Young-diagram inequalities for the SU(3) ladder with unequal legs

For each n ∈ ℤ, the sites aₙ and bₙ have three states (colours), P swaps two sites, and

H = Σₙ [2 P(aₙ, aₙ₊₁) + 3 P(bₙ, bₙ₊₁) + 4 P(aₙ, bₙ)].

Bound the ground-state energy per cell, e, in exact rationals.

Bounds and percentage ranges are rounded outwards (lower ends down, upper ends up), but values after ≈ are rounded to the nearest. The gap and percentages come from the printed bounds.

Averaged over n, let x = ⟨P(aₙ, aₙ₊₁)⟩, y = ⟨P(bₙ, bₙ₊₁)⟩ and z = ⟨P(aₙ, bₙ)⟩, so that e = 2x + 3y + 4z. A block here is two groups of sites, with one coupling inside each and one between them. The sum P(A) of all swaps in a group equals Σ(column − row) over the boxes of its Young diagram, which has at most three rows and is written by row lengths. The swaps across are P(A; B) = P(A ∪ B) − P(A) − P(B), and α⊗β → γ gives the diagrams of A, B and A ∪ B. A block's lowest level is a linear inequality on the means, and a linear program combines these.

Single bonds give x ≥ −1, y ≥ −1 and z ≥ −1, so e ≥ −2 − 3 − 4 = −9. Such blocks of three gain nothing in x, y and z alone.

Blocks of four sites:
- P(a₁, b₂; b₁, a₂) is least for [11]⊗[2] → [211], at −2 + 1 − 1 = −2, tied with [2]⊗[11] → [211] and [2]⊗[2] → [22], so x + y + 2z ≥ −2 (the last optimum had −4).
Then e = 2(x + y + 2z) + y ≥ −4 − 1 = −5. An optimal point is x = −1, y = −1, z = 0. Such blocks of five or six gain nothing in x, y and z alone.

Bring in the uncoupled p = ⟨P(bₙ, bₙ₊₂)⟩, which must cancel in the end:
- P(b₁, b₄; b₂, b₃) is least for [11]⊗[2] → [211], at −2 + 1 − 1 = −2, tied with [2]⊗[11] → [211] and [2]⊗[2] → [22], so y + p ≥ −1.
- 2P(b₁, b₃; b₂) − P(b₁, b₃) is least for [11]⊗[1] → [111], at 2(−3 + 1) − (−1) = −3, tied with [2]⊗[1] → [21], so 4y − p ≥ −3.
Then e = 2(x + y + 2z) + (1/5)(y + p) + (1/5)(4y − p) ≥ −4 − 1/5 − 3/5 = −24/5 = −4.8. An optimal point is x = −4/5, y = −4/5, z = −1/5, p = −1/5.

All two-group blocks of up to six among seven consecutive sites (ordered a₁, b₁, a₂, …), with 10 unknowns, give e ≥ −684/143 ≈ −4.7832 from 9 inequalities, a separate certificate that is not printed. The uncoupled p was picked with hindsight, by trying subsets of the means in this program's certificate.

From above, take products of antisymmetrized blocks. A swap is −1 inside one, and between blocks its mean is the chance of equal colours. Periods of 1, 2, 3 and 4 cells were searched.
- Single sites, repeated every two cells: give colour 1 to a₁, b₂ and colour 2 to b₁, a₂. Then x = 0, y = 0 and z = 0, so e ≤ 0.
- Pairs, repeated every two cells: antisymmetrize a₁b₁ in colours {1, 2} and a₂b₂ in colours {1, 3}. Then x = 1/4, y = 1/4 and z = −1, so e ≤ −11/4 = −2.75.
- Up to three sites, repeated every three cells: antisymmetrize a₁b₁a₂ in a singlet and b₂a₃b₃ in a singlet. Then x = (−1 + 2×1/3)/3 = −1/9, y = (2×1/3 − 1)/3 = −1/9 and z = (−2×1 + 1/3)/3 = −5/9, so e ≤ −25/9 ≈ −2.7778.

Numerically, weighted clusters of 9 sites certify e ≥ −4.216 (0.9 s), and a matrix-product state of bond dimension 32 certifies e ≤ −3.885 (3 s). The gap between the rational bounds −684/143 (from all two-group blocks) and −25/9 is 2.01, about 29% of the best upper bound's depth below the infinite-temperature energy of 3. By the numerical bounds, the rational lower bound's own error is 28 to 45% of that gap.

The matrix-product state has x = 0.0949, y = −0.1272, z = −0.9233 and p = 0.3540 (uncertified). Its excess over −24/5, which includes its own error, is the sum of each inequality's slack times its multiplier:

inequality | slack | multiplier | product
x + y + 2z ≥ −2 | 0.1211 | 2 | 0.2422
y + p ≥ −1 | 1.2268 | 1/5 | 0.2454
4y − p ≥ −3 | 2.1372 | 1/5 | 0.4274

These products, from the rounded means, add up to 0.9150.

With coupling J on the z bonds, e = 2x + 3y + Jz. Keep to coupled pairs. Other blocks then matter too:
- P(b₁, a₂, b₃; b₂) is least for [21]⊗[1] → [211], at −2 − 0 = −2, so 2y + z ≥ −2.

J | optimal x, y, z | e ≥
0 to 9/2 | −1, −1, 0 | −5
9/2 to 12 | 1/2, −1/2, −1 | −1/2 − J